Ground-state phase diagram of the Ising model on the body-centred tetragonal lattice

The infinite body-centred tetragonal lattice consists of the integer points (x, y, z) with all three coordinates even or all odd, with metric R² = x² + y² + 3z². Each site has a spin σ = ±1, and H = Σ J σᵢσⱼ − Σ h σᵢ, counting each pair once, with couplings labelled by symmetry class.

class | R² | example | pairs per site
1 | 4 | (0,0,0) to (2,0,0) | 2
2 | 5 | (0,0,0) to (1,1,1) | 4
6′ | 16 | (0,0,0) to (4,0,0), Δz = 0 | 2

Bound the ground-state energy per site, E₀, for all real J₁, J₂, J₆′ and h.

With spatial averages M = ⟨σ⟩ and C = ⟨σᵢσⱼ⟩, the energy per site is E = −hM + 2J₁C₁ + 4J₂C₂ + 2J₆′C₆′. An inequality that holds in every state of a small cluster can be averaged over all the cluster's symmetry images. That makes it a linear constraint on these moments in any configuration, periodic or not. Below, a, b, c, … are the values on a cluster's sites, in order, and brackets give the classes of their pairs. A star marks the image under reversal of all spins.

On the pair a (0,0,0), b (4,0,0) [in class 6′], L₁ = ⟨(1−a)(1−b)⟩ = 1 − 2M + C₆′ ≥ 0.
On (0,0,0), (1,1,1) [in class 2], L₂ = ⟨(1−a)(1−b)⟩ = 1 − 2M + C₂ ≥ 0.
On (0,0,0), (2,0,0) [in class 1], L₃ = ⟨(1−a)(1−b)⟩ = 1 − 2M + C₁ ≥ 0.
On the straight row a (−2,0,0), b (0,0,0), c (2,0,0) [ab, bc in class 1; ac in 6′], ⟨(a−b+c)²⟩ = 3 − 4C₁ + 2C₆′ ≥ 1, as the sum is odd, so L₄ = 1 − 2C₁ + C₆′ ≥ 0.
On (0,0,0), (2,0,0), (1,1,1) [ab in 1; ac, bc in 2], (a+b−c)² ≥ 1 gives L₅ = 1 + C₁ − 2C₂ ≥ 0.
On the sites of L₄, (a+b+c)² ≥ 1 gives L₆ = 1 + 2C₁ + C₆′ ≥ 0.
On the tetrahedron a (0,0,0), b (2,0,0), c (1,−1,1), d (1,1,1) [ab, cd in 1; ac, ad, bc, bd in 2], ⟨(a+b+c+d−1)²⟩ = 5 − 8M + 4C₁ + 8C₂ ≥ 1, so L₇ = 1 − 2M + C₁ + 2C₂ ≥ 0.

These and their starred images, with the obvious 1 − C₆′ ≥ 0, enclose a polytope with 16 vertices, listed here up to reversal. As E is linear, its least value at a vertex bounds E₀ from below.

vertex | k with Lₖ = 0 | M | C₁ | C₂ | C₆′ | E
I | 1, 2, 3, 4, 5 | 1 | 1 | 1 | 1 | 2J₁ + 4J₂ + 2J₆′ − h
II | 2, 2*, 4, 7, 7* | 0 | 1 | −1 | 1 | 2J₁ − 4J₂ + 2J₆′
III | 3, 3*, 5, 6, 7, 7* | 0 | −1 | 0 | 1 | 2J₆′ − 2J₁
IV | 1, 3, 5, 6 | 1/3 | −1/3 | 1/3 | −1/3 | (4J₂ − 2J₁ − 2J₆′ − h)/3
V | 1, 3, 6, 7 | 1/3 | −1/3 | 0 | −1/3 | (−2J₁ − 2J₆′ − h)/3
VI | 2, 3, 7 | 1/2 | 0 | 0 | 1 | (4J₆′ − h)/2
VII | 1, 2, 3, 7 | 1/2 | 0 | 0 | 0 | −h/2
VIII | 1, 1*, 4, 5, 6 | 0 | 0 | 1/2 | −1 | 2J₂ − 2J₆′
IX | 1, 1*, 4, 6, 7, 7* | 0 | 0 | −1/2 | −1 | −2J₂ − 2J₆′
X | 1, 2, 4, 7 | 1/3 | 1/3 | −1/3 | −1/3 | (2J₁ − 4J₂ − 2J₆′ − h)/3

Periodic structures realize these:
I: σ = +1 everywhere.
II: σ = −1 only where x ≡ 0 mod 2 (2-site cell).
III: σ = −1 only where x − y ≡ 0 mod 4 (2-site cell).
IV: σ = −1 only where x − y ≡ 0 mod 3 (3-site cell).
V: σ = −1 only where x + y + z ≡ 0 mod 3 (3-site cell).
VI: σ = −1 only where x + y + z ≡ 0 mod 4 (4-site cell).
VII: σ = −1 only where 3x − y ≡ 0 mod 8 (4-site cell).
VIII: σ = −1 only where x − y ≡ 0, 2 mod 8 (4-site cell).
IX: σ = −1 only where 3x − y ≡ 0, 2 mod 8 (4-site cell).
X: σ = −1 only where 5x − y ≡ 0, 2 mod 12 (6-site cell).

As all 16 are realized, the bound is always exact. A realized vertex is a ground state wherever no adjacent vertex (in brackets) is lower, for example:
VIII: 2J₁ + 2J₂ + 4J₆′ ≥ h (I), 2J₁ + 2J₂ + 4J₆′ + h ≥ 0 (I*), 4J₆′ ≥ 2J₁ + 2J₂ + h (IV), 4J₆′ + h ≥ 2J₁ + 2J₂ (IV*), J₂ ≤ 0 (IX).
IX: J₁ + 2J₆′ ≥ J₂ (II), J₂ + 2J₆′ ≥ J₁ (III), 6J₂ + 4J₆′ ≥ 2J₁ + h (V), 6J₂ + 4J₆′ + h ≥ 2J₁ (V*), J₂ ≥ 0 (VIII), 2J₁ + 2J₂ + 4J₆′ ≥ h (X), 2J₁ + 2J₂ + 4J₆′ + h ≥ 0 (X*).
X: 2J₁ + 8J₂ + 4J₆′ ≥ h (I), 4J₁ + 8J₆′ + h ≥ 8J₂ (II), 8J₂ + 4J₆′ ≥ 4J₁ + h (VII), h ≥ 2J₁ + 2J₂ + 4J₆′ (IX).

The last table starts from the box in which each moment has its own range, and admits the Lₖ by cluster size. It counts the region's vertices and those that a structure realizes. The searches whose results were kept took 0.01 s, with candidate clusters and inequalities already listed.

inequalities | vertices | realized | relative volume
none | 16 | 2 | 11.0
up to 2 sites | 9 | 3 | 2.75
up to 3 sites | 11 | 7 | 1.27
up to 4 sites | 16 | 16 | 1.00